Anticommutation bounds for Ising bonds with mixed axes in a field on a 3×4 grid

With Pauli matrices X, Y, Z on 12 sites, H is the sum of
XᵢXⱼ on i–j = 5–6, 6–7, 7–8
ZᵢZⱼ on i–j = 1–2, 1–5, 2–3, 2–6, 7–11, 8–12, 10–11, 11–12
YᵢYⱼ on i–j = 3–4, 3–7, 4–8, 5–9, 6–10, 9–10
−Zᵢ on every site
Bound its lowest eigenvalue E₀.

Bounds, including those on the stars' eigenvalues, are rounded outwards (lower ones down, upper ones up). Percentages come from the printed bounds.

The 29 terms alone give E₀ ≥ −29×1 = −29. If strings P anticommute in pairs, (Σ cP)² = Σ c². Split H into such groups, and add up their minima:
  X₅X₆ + Z₁Z₅ + Y₅Y₉ ≥ −√3
  X₆X₇ + Y₃Y₇ − Z₇ ≥ −√3
  X₇X₈ + Y₄Y₈ − Z₈ ≥ −√3
  Z₂Z₆ + Y₆Y₁₀ ≥ −√2
  Y₃Y₄ − Z₄ ≥ −√2
  Y₉Y₁₀ − Z₁₀ ≥ −√2
  the 14 terms left, one by one, ≥ −14
So E₀ ≥ −3×√3 − 14×1 − 3×√2 ≥ −23.439.

Halving some terms between two groups does better:
  0.5X₅X₆ + Z₁Z₅ + 0.5Y₅Y₉ ≥ −√1.5
  0.5X₅X₆ + 0.5Y₅Y₉ − Z₅ ≥ −√1.5
  0.5X₆X₇ + Z₂Z₆ + 0.5Y₆Y₁₀ ≥ −√1.5
  0.5X₆X₇ + 0.5Y₃Y₇ − Z₇ ≥ −√1.5
  0.5X₇X₈ + Z₈Z₁₂ + 0.5Y₄Y₈ ≥ −√1.5
  0.5X₇X₈ + 0.5Y₄Y₈ − Z₈ ≥ −√1.5
  Z₇Z₁₁ + 0.5Y₃Y₇ ≥ −√1.25
  Z₁₀Z₁₁ + 0.5Y₉Y₁₀ ≥ −√1.25
  0.5Y₃Y₄ − Z₃ ≥ −√1.25
  0.5Y₃Y₄ − Z₄ ≥ −√1.25
  0.5Y₆Y₁₀ − Z₁₀ ≥ −√1.25
  0.5Y₉Y₁₀ − Z₉ ≥ −√1.25
  the 8 terms left, one by one, ≥ −8
So E₀ ≥ −6×√1.5 − 8×1 − 6×√1.25 ≥ −22.057.

Or split H into stars, each with the field on a site and half of each of its bonds. Their lowest eigenvalues are at least −2 for {1,12}, −2.5 for {2,11}, −1.803 for {3,10}, −1.415 for {4,9}, −1.659 for {5,8} and −1.871 for {6,7}, so E₀ ≥ −22.496.

From above, take a stabilizer state with Z₁ = Z₃ = Z₆ = Z₇ = Z₉ = Z₁₀ = Z₁₂ = +1 and Z₁Z₂ = Z₁Z₅ = Z₇Z₁₁ = Y₄Y₈ = −1. Then Z₂Z₃ = Z₁Z₂·Z₁·Z₃ = −1, Z₂Z₆ = Z₁Z₂·Z₁·Z₆ = −1, Z₁₀Z₁₁ = Z₇Z₁₁·Z₇·Z₁₀ = −1, Z₁₁Z₁₂ = Z₇Z₁₁·Z₇·Z₁₂ = −1, Z₂ = Z₁Z₂·Z₁ = −1 (frustrated), Z₅ = Z₁Z₅·Z₁ = −1 (frustrated) and Z₁₁ = Z₇Z₁₁·Z₇ = −1 (frustrated). The other 11 terms average 0, as each anticommutes with one of these (X₅X₆ with Z₆, X₆X₇ with Z₆, X₇X₈ with Z₇, Z₈Z₁₂ with Y₄Y₈, Y₃Y₄ with Z₃, Y₃Y₇ with Z₃, Y₅Y₉ with Z₉, Y₆Y₁₀ with Z₆, …). So E₀ ≤ −15×1 + 3×1 = −12.

A Lanczos vector on 4096 states certifies E₀ ≤ −14.09008. Relative to that upper bound, the groups are 57% off, the stars 60% and the stabilizer state 15%. A moment bound minimizes ⟨H⟩ requiring only ⟨O†O⟩ ≥ 0, for O in the span of 1 and:
  the 36 single Paulis (74 moments after symmetry): E₀ ≥ −18.350, 30% off
  the 29 terms, knowing only which anticommute (Lovász): E₀ ≥ −21.734, 54% off
  the terms, with their true products (186 moments): E₀ ≥ −14.787, 4.9% off
  + all strings on a site or bond (764 moments, 0.5 s): E₀ ≥ −14.111, 0.15% off
  + products of touching terms (1136 moments, 1 s): E₀ ≥ −14.0989, 0.063% off

Uncertified means of each type of term:
term | Lovász | last relaxation | a ground state
XX | −0.325 | −0.420 | −0.410
ZZ | −0.914 | −0.746 | −0.761
YY | −0.381 | −0.431 | −0.431
Z | 0.930 | 0.357 | 0.349